Branching on symmetry in a 2-RDM bound: 8 electrons in 6 orbitals of thioacetone with its C2–C3 bond stretched to 2.30 Å

Thioacetone (C₃H₆S, SMILES CC(C)=S, with its heavy atoms numbered from the left), with its C2–C3 bond stretched from 1.49 to 2.30 Å. Its heavy atoms lie in the xy plane. Bond lengths in Å: C2–S 1.62. We keep 8 electrons in 6 localized RHF/6-31G* orbitals, and freeze the other 32. Filled in the mean field: 1 = s(S), 2 = πz(C2–S), 3 = σ(C2–C3), 4 = p(S). Empty: 5 = σ*(C2–C3), 6 = πz*(C2–S).

H = Σ h_pq E_pq + ½ Σ (pq|rs)(E_pq E_rs − δ_qr E_ps), where E_pq = a_p†a_q + b_p†b_q, and a and b annihilate up and down electrons. Our bounds are for this finite model, defined by these rounded integrals, with h_pq = h_qp, (pq|rs) = (qp|rs) = (rs|pq) and all others zero. Repulsion integrals under 3 were replaced by their mean field. All energies are in millihartree.
h11 = −3188, h22 = −2775, h33 = −2331, h44 = −2782, h55 = −1988, h66 = −2468, h13 = 54, h14 = −13, h15 = −20, h26 = 124, h34 = −145, h35 = −340, h45 = 110
(11|11) = 556, (11|22) = 384, (11|33) = 195, (11|44) = 450, (11|55) = 202, (11|66) = 324, (22|22) = 406, (22|33) = 274, (22|44) = 369, (22|55) = 269, (22|66) = 391, (33|33) = 496, (33|44) = 227, (33|55) = 470, (33|66) = 359, (44|44) = 449, (44|55) = 231, (44|66) = 322, (55|55) = 490, (55|66) = 347, (66|66) = 473
(12|12) = 53, (14|14) = 86, (15|15) = 7, (16|16) = 37, (23|23) = 8, (24|24) = 18, (25|25) = 5, (26|26) = 109, (34|34) = 8, (35|35) = 153, (36|36) = 23, (45|45) = 20, (46|46) = 9, (56|56) = 17
(11|14) = 3, (11|15) = 16, (11|26) = −103, (11|34) = 12, (11|35) = 38, (11|45) = −56, (22|13) = −9, (22|15) = 4, (22|26) = −14, (22|34) = 22, (22|35) = 73, (22|45) = −18, (33|13) = −5, (33|14) = 5, (33|15) = −13, (33|26) = 89, (33|35) = 36, (33|45) = 45, (44|13) = −7, (44|15) = 8, (44|26) = −61, (44|34) = 17, (44|35) = 42, (44|45) = −45, (55|13) = −3, (55|14) = 3, (55|15) = −12, (55|26) = 80, (55|34) = −5, (55|45) = 49, (66|13) = −9, (66|26) = 75, (66|34) = 25, (66|35) = 120, (66|45) = 4
(12|16) = −44, (12|36) = 3, (13|35) = −7, (14|15) = −21, (14|34) = −4, (15|26) = −7, (15|45) = −4, (16|36) = −6, (23|25) = 6, (23|36) = 13, (23|56) = 10, (24|46) = −11, (24|56) = 5, (25|36) = 9, (25|46) = 4, (25|56) = 8, (26|34) = 6, (26|35) = 44, (26|45) = 30, (34|35) = 29, (34|45) = −3, (35|45) = −10, (36|56) = 19

We want a narrow window on the energy E of the lowest singlet. Does symmetry help more than further positivity conditions? The variational 2-RDM (two-electron reduced density matrix) lower bound, or bootstrap, is a semidefinite program. Its unknowns are the one- and two-body moments (expectation values), and it minimizes ⟨H⟩ under conditions that the true state meets. The moments that it finds, the minimizer, need not be those of any state. They can be taken real, and averaged over spin rotations and the changes of orbitals' signs that leave H unchanged. We start with the sum rules ⟨N⟩ = 8, ⟨E_pq N⟩ = 8⟨E_pq⟩ and ⟨S²⟩ = 0, and with ⟨O†O⟩ ≥ 0 for every O that removes two electrons (the P condition), adds two (Q) or moves one (G). Our plan from the start is to branch on a symmetry. In the first step we compare that with some cheap conditions, and then we set a target for the gap. At each later step we try further conditions, going on to larger ones, up to a limit, if none gains much. We shortlist them by their results, and from that list keep the cheapest that meets the target, or else the cheapest that gains at least nine tenths as much as the best.

For orbital 1, say, α1 = a1†a1, β1 = b1†b1, α1′ = 1 − α1, n1 = E11, m1 = 2 − n1, S1 is its spin, and z1, s1 and d1 project on zero, single and double occupation. A configuration lists the number of electrons in each orbital. The upper bound comes from a trial state, here the lowest singlet eigenvector, at −13059.885. Its main configurations, with their weights rounded down, are 222200 90.5%, 220220 4.2%, 202202 2.7%, 211211 0.69%, 212111 0.42%, 212201 0.38%. Numbers are computed in floating point unless they are called proved. Proved bounds are rounded outwards. Unproved energies and gains can be off by 1 in their last digit, as we round them so that they add up. Working uses the printed numbers, an expectation value given without working uses the unrounded moments, and a 0 may be a small number rounded.

Step 1. P, Q and G give −13062.755, which leaves a gap of 2.870. We show a few of the moments, rounded, in units of 10⁻⁴. We mostly pick ones that differ a lot from the trial state's, or that a test below depends on.
moment | meaning | trial state | minimizer
z3 | σ(C2–C3) empty | 452 | 486
m2m3 | holes in πz(C2–S) times holes in σ(C2–C3) | 154 | 303
m3n6 | holes in σ(C2–C3) times electrons in πz*(C2–S) | 175 | 383
n5n6 | electrons in σ*(C2–C3) times electrons in πz*(C2–S) | 212 | 421
S3·S6 | spin correlation of σ(C2–C3) and πz*(C2–S) | 14 | 41
E62² | a pair from πz(C2–S) to πz*(C2–S) | −3345 | −3472
E52E63 | electrons from πz(C2–S) to σ*(C2–C3) and from σ(C2–C3) to πz*(C2–S) | −358 | −723
Against the trial state, the minimizer changes the terms of H that move no electrons by +4.21. Among the others, it saves most on moving two electrons from πz(C2–S) and σ(C2–C3) to σ*(C2–C3) and πz*(C2–S) (−1.99), then a pair from πz(C2–S) to πz*(C2–S) (−1.38), then a pair from σ(C2–C3) to σ*(C2–C3) (−1.33).
With K = n5 + n6 electrons excited, ⟨K(K − 1)⟩/⟨K⟩ would be 1 for double excitations alone. It is 1.07 in the trial state and 1.29 in the minimizer, whose excitations come in larger bunches.

To find the numbered tests, we scan thousands of simple inequalities at the minimizer, and pick a few that it breaks, favouring short ones with a large estimated gain.

(1) The spin of πz*(C2–S) can couple to σ(C2–C3) only while that holds one electron, and S3·S6 is −¾ in a singlet and ¼ in a triplet. So S3·S6 ≤ ¼ s3.
⟨¼ s3 − S3·S6⟩ = ¼(91) − 41 = −18.25, which is impossible. The trial state gives 15.6. Mixing in 18.25/33.85 ≈ 54% of the trial state would repair it, so alone it can close at most that much of the gap.

Erdahl's T1 condition is ⟨O†O + OO†⟩ ≥ 0 for any sum O of products of three annihilators. The three-body terms cancel. T2 is like T1, but for products of a creator followed by two annihilators. Braces limit O to some orbitals. Three sets in braces give the orbitals for each of O's three factors. Doublet or quartet limits O to that spin. We can ask that a few orbitals have a positive reduced density matrix, with only the electron numbers and spins that the other orbitals can complete. Its higher moments are new unknowns, shared with any other condition on those orbitals.
A condition's cost is its number of Lagrange multipliers: one for an equation or inequality, and r(r + 1)/2 for each spin block with r rows, which makes 2034 for P, Q and G. Its least eigenvalue is that of its matrix at the current minimizer, in the moments' units, with a row for each distinct product of operators. Its gain is the rise in the bound when we add it and solve again. A density matrix has a row for each allowed state. Higher moments are chosen to make the least eigenvalue as large as possible, even where kept conditions share them.
To search for good orbitals for a type of condition, we estimate the gains of many choices, solve with up to three of the most promising, and list the best. Other candidates may just take the orbitals of a numbered test. In all we solve with 14 conditions, and list 6.
condition | cost | least eigenvalue | gain
(1) alone | 1 | – | 0.104
density matrix of {3,6} | 15 | −9.1 | 0.104
T2 on {3,5}†{2,6}{2,6} | 39 | −54 | 0.568
quartet T1 on {1,2,3,4,5} | 55 | 0.29 | 0.000
density matrix of {3,5,6} | 91 | −5.8 | 0.670
T1 on {2,6}{3,5}{3,4,5} | 157 | −73 | 1.270

Now consider symmetry. Every term of H changes the number of electrons in {2,6} by an even amount, so an eigenstate can be taken to have a definite parity there, which is that of the number of singly occupied orbitals.
{2,6} is even in the trial state, which requires −s2 + s6 = 0. The minimizer has ⟨−s2 + s6⟩ = −171 + 126 = −45, which shows that it mixes in the other parity.

We can add the density matrix of such a set with both parities, or branch: solve once with only its even states and once with only its odd ones, and take the lower of the two bounds.
orbitals | both parities | even | odd | gain
{2,6} | −13062.683 | −13062.256 | −12919.962 | 0.499
As planned, we branch on {2,6}, which gains less than the best of the conditions above, even though we put a low cap on their cost. The density matrix with both parities already gives 0.072 of that gain. Adding all of T1 instead would gain 2.179 at a cost of 2695. The odd branch is already above the trial state, so only the even one needs more work, and its gap is 2.371. We set a target of 0.4. From now on, a density matrix keeps only the states that can occur in that branch.

Step 2.
moment | meaning | trial state | minimizer
d6 | πz*(C2–S) doubly occupied | 313 | 364
m3n6 | holes in σ(C2–C3) times electrons in πz*(C2–S) | 175 | 329
n5n6 | electrons in σ*(C2–C3) times electrons in πz*(C2–S) | 212 | 386
S3·S6 | spin correlation of σ(C2–C3) and πz*(C2–S) | 14 | 37
E62² | a pair from πz(C2–S) to πz*(C2–S) | −3345 | −3497
⟨K(K − 1)⟩/⟨K⟩ is 1.27, against 1.07 in the trial state.

The negative eigenvalues of the whole T1 matrix, over spin orbitals, add up to −723 in those units, with most weight on products of the orbitals 356 (17%), 235 (15%), 236 (13%) and 256 (11%). Those of T2 add up to −4674, led by 2†35 (7%), 6†35 (7%), 5†26 (6%) and 3†26 (5%).

(2) W = 3 S2·S6 − 5 S3·S6 vanishes unless πz*(C2–S) has an unpaired electron. If only orbital 2 has one too, W ≥ −9/4, and if only 3 has, W ≥ −5/4. If both have, W is −½ in the quartet and −3 or 4 in the doublets. So W ≥ −3 s6.
⟨3 s6 + 3 S2·S6 − 5 S3·S6⟩ = 3(124) + 3(−88) − 5(37) = −77, which is impossible. The trial state gives 143. So alone it can close at most 77/220 ≈ 35% of the gap.

(3) This tests the amplitude for moving two electrons from πz(C2–S) and σ*(C2–C3) to σ(C2–C3) and πz*(C2–S) with the T2 operators u = b6†a2a6 and v = b5†a3a6, writing (u,v) for ⟨u†v + vu†⟩.
(u,u) = ⟨α2α6β6′ + α2′α6′β6⟩ = ⟨α6 − α2′α6 + α2′β6 − α6β6⟩ = 426 − 407 + 349 − 364 = 4
(v,v) = ⟨α3β5′α6 + α3′β5α6′⟩ = ⟨α6 + α3′β5 − α3′α6 − β5α6⟩ = 426 + 501 − 70 − 109 = 748
(u,v) = ⟨−a3†b6†b5a2⟩ = 158
For O = 6u − v, (O,O) = 36(4) + 748 − 12(158) = −1004, which is impossible. The trial state gives 83.

T2′ extends T2 by letting each of its two squares add its own single annihilators, on any of the same orbitals, to O.
We solve with 14 conditions, and list 7.
condition | cost | least eigenvalue | gain
(2) alone | 1 | – | 0.062
T2 on {3,6} | 39 | −13 | 0.029
quartet T2 on {2,3,6} | 45 | −23 | 0.217
T2 on {5,6}†{6}{2,3} | 46 | −28 | 0.530
T2′ on {3,5}†{2}{2,6} | 108 | −42 | 0.394
T1 on {2,6}{3,5}{3,4,5} | 157 | −56 | 1.145
density matrix of {2,3,5,6} | 161 | −18 | 1.846
We keep the density matrix of {2,3,5,6}, and the gap falls to 0.525.

Step 3.
moment | meaning | trial state | minimizer
d6 | πz*(C2–S) doubly occupied | 313 | 324
m2 | holes in πz(C2–S) | 762 | 776
n6 | electrons in πz*(C2–S) | 782 | 801
E62² | a pair from πz(C2–S) to πz*(C2–S) | −3345 | −3376
E62E53 | electrons from πz(C2–S) to πz*(C2–S) and from σ(C2–C3) to σ*(C2–C3) | −1194 | −1237

The negative eigenvalues of T1 add up to −53, led by 466 (15%), 356 (12%), 256 (10%) and 235 (10%). Those of T2 add up to −401, led by 6†26 (8%), 2†26 (8%), 2†46 (7%) and 6†35 (4%).

We solve with 19 conditions, and list 8.
condition | cost | least eigenvalue | gain
T2′ on {1,2} | 81 | 0.53 | 0.000
T1 on {2,6}{3,5}{3,4,5} | 157 | −4.2 | 0.051
density matrix of {2,3,4,6} | 161 | −1.3 | 0.146
quartet T2 on {2,4,5,6}†{3,5,6}{4,5,6} | 300 | −2.3 | 0.023
quartet T2 on {1,3,4,5} | 300 | −0.73 | 0.014
T2 on {1,3,5} | 423 | −0.40 | 0.003
quartet T2 on {2,3,5,6}†{2,4,5,6}{3,4,5,6} | 820 | −7.7 | 0.145
T1 on {2,3,4,5,6} | 875 | −7.9 | 0.128
The last addition has cut the gain of T1 on {2,6}{3,5}{3,4,5} from 1.145 to 0.051. We keep the density matrix of {2,3,4,6}, and the gap falls to 0.379.

That meets the target. Without branching, the same additions and the density matrix of {2,6} with both parities would leave 0.449. For comparison, the even branch would leave 0.632 with all of T1 at a cost of 2695, or 0.048 with all of T2′ at a cost of 30201.

For the conditions that we kept, the Lagrange multipliers write H as a constant plus terms with nonnegative expectation values (a sum-of-squares certificate, too long to print). Rounding them and the trial state, checking in exact arithmetic and rounding the result outwards proves that the odd branch is at least −12919.963, and that −13060.264 ≤ E ≤ −13059.884.
Evaluating the certificate in the trial state shows where the remaining gap is, rounded so as to add up: 0.017 in P, 0.091 in Q, 0.191 in G, 0.057 in the density matrix of {2,3,5,6} and 0.023 in the density matrix of {2,3,4,6}. The other condition has under 0.001.